Where Temple's bound loses for ¹Σ⁺, ³Σ⁺ and ³Π in He₂H³⁺ (line with spacings R and 2R, R = 1.25 bohr)

Two electrons move in the continuum around fixed nuclei: He(1), He(2) and H lie on a line in that order, with spacings R and 2R, where R = 1.25. In atomic units Ĥ = h₁ + h₂ + 1/r₁₂, with h = −∇²/2 − 2/r_He(1) − 2/r_He(2) − 1/r_H. Energies omit the nuclear repulsion, 4/1.25 + 2/2.5 + 2/3.75 ≈ 4.533. The point group is C∞v, of whose rotations about the z axis only multiples of 45° are used to sort the states. In each of the sectors ¹Σ⁺ (totally symmetric), ³Σ⁺ and ³Π (transforming like x), the levels are E₀ ≤ E₁ ≤ …, with each multiplet counted once. How is a trial function's residual spread over kinetic energy, and what does weighting it gain?

Bounds are rounded outwards (lower ones and ρ down, upper ones up), and gaps and percentages come from the printed numbers. Gaps, w and w·m are rounded up, and shares of ‖r‖² down.

Certified lower bounds on the levels of h include −4.307 (1σ), −3.113 (2σ), −1.940 (1π), −1.889 (3σ), −1.531 (4σ), −1.264 (2π) and −1.020 (3π). Their sums bound the levels of Ĥ, as the repulsion is positive. Bazley's projection, 1/r₁₂ ≥ (Q r₁₂ Q)⁻¹ with Q spanned by the pairs of 38 orbitals, restores part of it:

sector | some low configurations without repulsion | Bazley's E₀ ≥ | Bazley's E₁ ≥
¹Σ⁺ | (1σ)² −8.614, 1σ 2σ −7.420, (2σ)² −6.226 | −7.591 | −6.304
³Σ⁺ | 1σ 2σ −7.420, 1σ 3σ −6.196, 1σ 4σ −5.838 | −6.735 | −5.797
³Π | 1σ 1π −6.247, 1σ 2π −5.571, 1σ 3π −5.327 | −5.662 | −5.174

For a normalized ψ of K symmetrized correlated Gaussians, λ = ⟨Ĥ⟩ is an upper bound and r = (Ĥ − λ)ψ is the residual. If λ < ρ ≤ E₁, then (Ĥ − E₀)(Ĥ − ρ) ≥ 0, which gives Temple's E₀ ≥ λ − ‖r‖²/(ρ − λ). Even with half its kinetic energy, h is certified to stay above −6.7. So with T the electrons' kinetic energy and any s > 0, Ĥ + c ≥ (T + s)/2 for c = 13.4 + s/2. Dividing the product by Ĥ + c discounts the residual's short wavelengths, and gives the weighted bound E₀ ≥ λ − μ(ρ + c)/(ρ − λ) for a certified μ ≥ 2⟨r|(T + s)⁻¹|r⟩. Both norms are rounded up far enough to cover the rounding of λ.

Both norms come from m(t) = ⟨r|exp(−tT)|r⟩, in which kinetic energies above about 1/t are damped: ‖r‖² = m(0), and μ must be at least 2∫exp(−st)m(t)dt over t > 0. That integrand is convex, so trapezoids overestimate it, and any μ ≥ Σ w·m will do. The weight w is exp(−st) times the lengths of the intervals beside t, with 2/s for the unbounded one. Each sector's first table has m for several bases, and that sum for the largest, all rounded up. Its second compares some smaller bases' gaps with their error, estimated by the height δ of their λ above the best one.

¹Σ⁺ has ρ = −6.304, s = 2 and c = 14.4:

t | m, K = 16 | m, K = 64 | m, K = 256 | w | w·m
0 | 3.17 | 0.675 | 0.0935 | 1.00×10⁻⁶ | 9.35×10⁻⁸
1×10⁻⁶ | not computed | not computed | 0.00975 | 5.00×10⁻⁶ | 4.88×10⁻⁸
5×10⁻⁶ | not computed | not computed | 0.00296 | 1.90×10⁻⁵ | 5.63×10⁻⁸
2×10⁻⁵ | not computed | 0.162 | 0.00112 | 9.50×10⁻⁵ | 1.07×10⁻⁷
0.0001 | not computed | 0.0515 | 0.000383 | 0.000480 | 1.84×10⁻⁷
0.0005 | 0.821 | 0.0169 | 0.000127 | 0.00190 | 2.42×10⁻⁷
0.002 | 0.347 | 0.00594 | 4.42×10⁻⁵ | 0.00947 | 4.19×10⁻⁷
0.01 | 0.107 | 0.00167 | 1.05×10⁻⁵ | 0.0471 | 4.95×10⁻⁷
0.05 | 0.0186 | 0.000324 | 1.58×10⁻⁶ | 0.172 | 2.72×10⁻⁷
0.2 | 0.00285 | 4.03×10⁻⁵ | 1.88×10⁻⁷ | 0.637 | 1.20×10⁻⁷
1 | 0.000255 | 2.83×10⁻⁶ | 9.12×10⁻⁹ | 0.244 | 2.23×10⁻⁹

The sum is at most 2.04×10⁻⁶. With μ = 2.04×10⁻⁶ and λ = −7.5404774 the gap is 2.04×10⁻⁶·8.096/1.2364774 ≤ 0.0000134, against Temple's 0.0935/1.2364774 ≤ 0.0757. So E₀ ∈ [−7.5404908, −7.5404774].

K | λ | δ | ‖r‖² | μ | Temple gap/δ | weighted gap/δ
2 | −7.212 | 0.328 | 10.4 | 0.647 | 35 | 18
4 | −7.431 | 0.109 | 8.46 | 0.224 | 69 | 15
8 | −7.502 | 0.0385 | 4.73 | 0.0780 | 103 | 14
32 | −7.5394 | 0.00108 | 1.65 | 0.00262 | 1237 | 16
64 | −7.54036 | 0.000117 | 0.675 | 0.000304 | 4666 | 17

³Σ⁺ has ρ = −5.797, s = 2 and c = 14.4:

t | m, K = 16 | m, K = 64 | m, K = 256 | w | w·m
0 | 3.32 | 0.835 | 0.110 | 5.00×10⁻⁶ | 5.50×10⁻⁷
5×10⁻⁶ | not computed | not computed | 0.00472 | 2.00×10⁻⁵ | 9.44×10⁻⁸
2×10⁻⁵ | not computed | 0.220 | 0.00162 | 9.50×10⁻⁵ | 1.54×10⁻⁷
0.0001 | not computed | 0.0620 | 0.000523 | 0.000480 | 2.52×10⁻⁷
0.0005 | 0.738 | 0.0174 | 0.000194 | 0.00190 | 3.69×10⁻⁷
0.002 | 0.295 | 0.00617 | 7.95×10⁻⁵ | 0.00947 | 7.53×10⁻⁷
0.01 | 0.115 | 0.00180 | 2.28×10⁻⁵ | 0.0471 | 1.08×10⁻⁶
0.05 | 0.0222 | 0.000349 | 3.76×10⁻⁶ | 0.172 | 6.47×10⁻⁷
0.2 | 0.00331 | 4.62×10⁻⁵ | 4.48×10⁻⁷ | 0.637 | 2.86×10⁻⁷
1 | 0.000165 | 2.97×10⁻⁶ | 2.78×10⁻⁸ | 0.244 | 6.79×10⁻⁹

The sum is at most 4.20×10⁻⁶. With μ = 4.20×10⁻⁶ and λ = −6.7221295 the gap is 4.20×10⁻⁶·8.603/0.9251295 ≤ 0.0000391, against Temple's 0.110/0.9251295 ≤ 0.119. So E₀ ∈ [−6.7221686, −6.7221295].

K | λ | δ | ‖r‖² | μ | Temple gap/δ | weighted gap/δ
2 | −6.352 | 0.370 | 11.6 | 0.605 | 56 | 25
4 | −6.603 | 0.119 | 8.87 | 0.206 | 92 | 18
8 | −6.684 | 0.0381 | 6.73 | 0.0730 | 199 | 19
32 | −6.7208 | 0.00133 | 1.97 | 0.00301 | 1603 | 21
64 | −6.72200 | 0.000130 | 0.835 | 0.000335 | 6944 | 24

³Π has ρ = −5.174, s = 5 and c = 15.9 (its Gaussians also reach ³Φ, which Bazley's bound puts above −4.907):

t | m, K = 16 | m, K = 64 | m, K = 256 | w | w·m
0 | 2.00 | 0.508 | 0.0924 | 2.00×10⁻⁵ | 1.85×10⁻⁶
2×10⁻⁵ | not computed | not computed | 0.00508 | 0.000100 | 5.08×10⁻⁷
0.0001 | not computed | 0.0608 | 0.00153 | 0.000480 | 7.35×10⁻⁷
0.0005 | 0.620 | 0.0192 | 0.000523 | 0.00190 | 9.94×10⁻⁷
0.002 | 0.211 | 0.00751 | 0.000234 | 0.00941 | 2.21×10⁻⁶
0.01 | 0.0658 | 0.00240 | 8.62×10⁻⁵ | 0.0457 | 3.94×10⁻⁶
0.05 | 0.0179 | 0.000564 | 2.39×10⁻⁵ | 0.148 | 3.54×10⁻⁶
0.2 | 0.00328 | 9.26×10⁻⁵ | 4.47×10⁻⁶ | 0.203 | 9.08×10⁻⁷

The sum is at most 1.47×10⁻⁵. With μ = 1.47×10⁻⁵ and λ = −5.649686 the gap is 1.47×10⁻⁵·10.726/0.475686 ≤ 0.000332, against Temple's 0.0924/0.475686 ≤ 0.195. So E₀ ∈ [−5.650018, −5.649686].

K | λ | δ | ‖r‖² | μ | Temple gap/δ | weighted gap/δ
1 | −5.195 | 0.455 | 4.24 | 0.417 | 444 | 468
2 | −5.387 | 0.263 | 4.97 | 0.281 | 89 | 54
4 | −5.566 | 0.0837 | 4.58 | 0.109 | 140 | 36
8 | −5.626 | 0.0237 | 3.33 | 0.0348 | 311 | 35
32 | −5.6486 | 0.00109 | 1.02 | 0.00213 | 1972 | 44

At most 2.72 m(t) of ‖r‖² can lie at kinetic energies T < 1/t, so the rest lies higher. That share is shown for the largest basis, using a lower bound on its ‖r‖². The table also gives the factors by which the error and the two norms fall as K grows, and the enclosure's width relative to the ionization energy (the ion's ground energy, from a separate trial function, less this level's upper bound: −4.306 + 7.540 = 3.234 for ¹Σ⁺, −4.306 + 6.722 = 2.416 for ³Σ⁺, −4.306 + 5.649 = 1.343 for ³Π).

sector | share of ‖r‖² | K | δ falls by | μ by | ‖r‖² by | width | seconds for the largest basis
¹Σ⁺ | 1 − 2.72·0.00975/0.0932 ≥ 71% at T > 1000000 | 8 → 64 | 329 | 257 | 7.0 | 0.00041% | 48
³Σ⁺ | 1 − 2.72·0.00472/0.109 ≥ 88% at T > 200000 | 8 → 64 | 293 | 218 | 8.1 | 0.0016% | 45
³Π | 1 − 2.72·0.00508/0.0922 ≥ 85% at T > 50000 | 4 → 32 | 77 | 51 | 4.5 | 0.025% | 72